A one-dimensional cluster ABCD with contact forces

The real line holds one particle A of mass 4, one particle B of mass 1, one particle C of mass 2 and one particle D of mass 1. H = Σpᵢ²/2mᵢ + Σgᵢⱼδ(xᵢ − xⱼ) over six pairs (ħ = 1), where g(AB) = −4, g(AC) = −4, g(AD) = −1, g(BC) = −2, g(BD) = −1 and g(CD) = 1. Is ABCD stable, and where is the bottom E of its spectrum?

Decimal bounds, including those on the margin of stability, are rounded outwards (lower ones down, upper ones up). Percentages come from the printed bounds.

A pair of reduced mass μ has the cusp exp(−κ|x|), with κ = −μg: κ(AB) = 4 × 4/5 = 16/5, κ(AC) = 4 × 4/3 = 16/3, κ(AD) = 1 × 4/5 = 4/5, κ(BC) = 2 × 2/3 = 4/3, κ(BD) = 1 × 1/2 = 1/2 and κ(CD) = −1 × 2/3 = −2/3. So AB is bound at −½ × 16/5 × 4 = −32/5, AC is bound at −½ × 16/3 × 4 = −32/3, AD is bound at −½ × 4/5 × 1 = −2/5, BC is bound at −½ × 4/3 × 2 = −4/3 and BD is bound at −½ × 1/2 × 1 = −1/4.

Hall–Post: the internal kinetic energy is the sum of the pairs' relative ones with weights (mᵢ + mⱼ)/8, and each weight divides that pair's energy. Dropping the CD repulsion leaves E ≥ −(32/5)/(5/8) − (32/3)/(3/4) − (2/5)/(5/8) − (4/3)/(3/8) − (1/4)/(1/4) = −6673/225 ≥ −29.6578.

Barta: E is at least the least Hψ/ψ of any positive ψ. The product ψ of the six cusps cancels every δ, and decays in each gap at the rate a = Σκ of the pairs spanning it. With vᵢ = −∂ᵢ ln ψ/mᵢ, the twelve orderings up to reflection have
ordering | a | v | Hψ/ψ = −Σ½mv² | probability, rounded to sum to 1
ABCD | 28/3, 239/30, 19/30 | −7/3, 41/30, 11/3, 19/30 | −22921/900 | 0.0867
ABDC | 28/3, 239/30, 6 | −7/3, 41/30, 59/30, 3 | −6827/300 | 0.0091
ACBD | 28/3, 14/3, 19/30 | −7/3, 7/3, 121/30, 19/30 | −22201/900 | 0.1480
ACDB | 28/3, 14/3, 151/30 | −7/3, 7/3, −11/30, 151/30 | −26161/900 | 0.0186
ADBC | 28/3, 251/30, 6 | −7/3, 29/30, 71/30, 3 | −6947/300 | 0.0087
ADCB | 28/3, 251/30, 151/30 | −7/3, 29/30, 5/3, 151/30 | −24121/900 | 0.0104
BACD | 151/30, 239/30, 19/30 | −151/30, −11/15, 11/3, 19/30 | −24649/900 | 0.1608
BADC | 151/30, 239/30, 6 | −151/30, −11/15, 59/30, 3 | −7403/300 | 0.0170
BCAD | 151/30, 251/30, 19/30 | −151/30, −5/3, 29/15, 19/30 | −20809/900 | 0.1531
BDAC | 151/30, 14/3, 6 | −151/30, 11/30, −1/3, 3 | −6587/300 | 0.0290
CABD | 6, 14/3, 19/30 | −3, 1/3, 121/30, 19/30 | −5267/300 | 0.2302
CBAD | 6, 251/30, 19/30 | −3, −71/30, 29/15, 19/30 | −5843/300 | 0.1284
The least value, in ACDB, proves E ≥ −26161/900 ≥ −29.0678. The probabilities go as 1/Πa, and averaging with their unrounded values gives E ≤ −22.6289.

The v need not be a gradient. Squaring ∂ᵢ + mᵢvᵢ proves E ≥ −max Σ½mv² whenever the separation speeds of two neighbours, before and after their exchange, add up to at least −2g: 8 for AB, 8 for AC, 2 for AD, 4 for BC, 2 for BD and −2 for CD. The optimum rounds to this, with v reversed and negated in mirror images.
ordering | v | Σ½mv²
ABCD | −2.26, 1.72, 3.31, 0.7 | 22.8955
ABDC | −2.36, 1.53, 2.24, 2.85 | 22.94095
ACBD | −2.25, 1.82, 4.23, 1.12 | 23.01105
ACDB | −2.03, 2.15, −0.66, 4.45 | 22.98335
ADBC | −2.29, 0.72, 2.01, 3.2 | 23.00745
ADCB | −2.19, 0.88, 1.69, 4.5 | 22.9605
BACD | −4.68, −0.66, 3.31, 0.7 | 23.0235
BADC | −4.84, −0.73, 2.18, 2.79 | 22.9389
BCAD | −4.6, −2.07, 1.96, 0.89 | 22.94415
BDAC | −4.8, 0.38, −0.53, 3.29 | 22.9781
CABD | −3.54, 0.39, 4.34, 1.16 | 22.9264
CBAD | −3.51, −2.04, 2.01, 1 | 22.9811
In BACD, for instance, BA has 4.02 + 3.98 = 8 with ABCD, AC has 3.97 + 4.03 = 8 with BCAD and CD has −2.61 + 0.61 = −2 with BADC. Hence E ≥ −23.0235.

For an upper bound, let the rate in a gap depend freely on the two groups that it separates: a = 9.1 for A–BCD, 4.8 for B–ACD, 6.7 for C–ABD, 0.85 for D–ABC, 7.6 for AB–CD, 5.1 for AC–BD and 8.7 for AD–BC.
ordering | probability, rounded to sum to 1 | v | Σ½mv² | contacts Σga
ABCD | 0.0952 | −2.275, 1.5, 3.375, 0.85 | 23.23 | −36.4 − 15.2 + 0.85 = −50.75
ABDC | 0.0121 | −2.275, 1.5, 0.9, 3.35 | 23.10 | −36.4 − 7.6 + 6.7 = −37.3
ACBD | 0.1418 | −2.275, 2, 4.25, 0.85 | 23.74 | −36.4 − 10.2 − 0.85 = −47.45
ACDB | 0.0251 | −2.275, 2, 0.3, 4.8 | 25.92 | −36.4 + 5.1 − 4.8 = −36.1
ADBC | 0.0106 | −2.275, 0.4, 2, 3.35 | 23.65 | −9.1 − 8.7 − 13.4 = −31.2
ADCB | 0.0147 | −2.275, 0.4, 1.95, 4.8 | 25.75 | −9.1 + 8.7 − 9.6 = −10
BACD | 0.1804 | −4.8, −0.7, 3.375, 0.85 | 24.25 | −19.2 − 30.4 + 0.85 = −48.75
BADC | 0.0229 | −4.8, −0.7, 0.9, 3.35 | 24.13 | −19.2 − 7.6 + 6.7 = −20.1
BCAD | 0.1576 | −4.8, −1.95, 1.9625, 0.85 | 23.39 | −9.6 − 34.8 − 0.85 = −45.25
BDAC | 0.0341 | −4.8, −0.3, −0.4, 3.35 | 23.11 | −4.8 − 5.1 − 26.8 = −36.7
CABD | 0.1926 | −3.35, 0.4, 4.25, 0.85 | 20.94 | −26.8 − 20.4 − 0.85 = −48.05
CBAD | 0.1129 | −3.35, −2, 1.9625, 0.85 | 21.29 | −13.4 − 34.8 − 0.85 = −49.05
The unrounded entries give E ≤ −22.8509, and sums of 3, 8 and 24 such functions give −22.8780, −22.8949 and −22.8982 (0.65 s).

Against E ≤ −22.8982, relative gaps are 30% for Hall–Post, 27% for Barta and 0.30% for the unrounded v, whose bound is −22.9680 (20 ms). Dropping the CD repulsion lowers that to −23.890. Uncertified, the optimum's multipliers (and the trial state) give probability 0.191 (0.186) to BACD, 0.172 (0.185) to CABD and 0.160 (0.158) to BCAD, the trial state's three likeliest orderings, while ⟨δ⟩ is 3.91 (3.90) for AB, 5.77 (5.78) for AC, 0.86 (0.83) for AD, 3.06 (3.07) for BC, 0.90 (0.79) for BD and 0.66 (0.69) for CD.

The same bound on the fragments gives thresholds of at least −22.4418 for D + ABC, −131/12 for AC + BD, at least −10.6771 for B + ACD, at least −7.7392 for C + ABD, −32/5 for AB + CD, −26/15 for AD + BC and at least −1.4697 for A + BCD. So ABCD is stable, by at least 0.4564, or about 2.0% of |E|.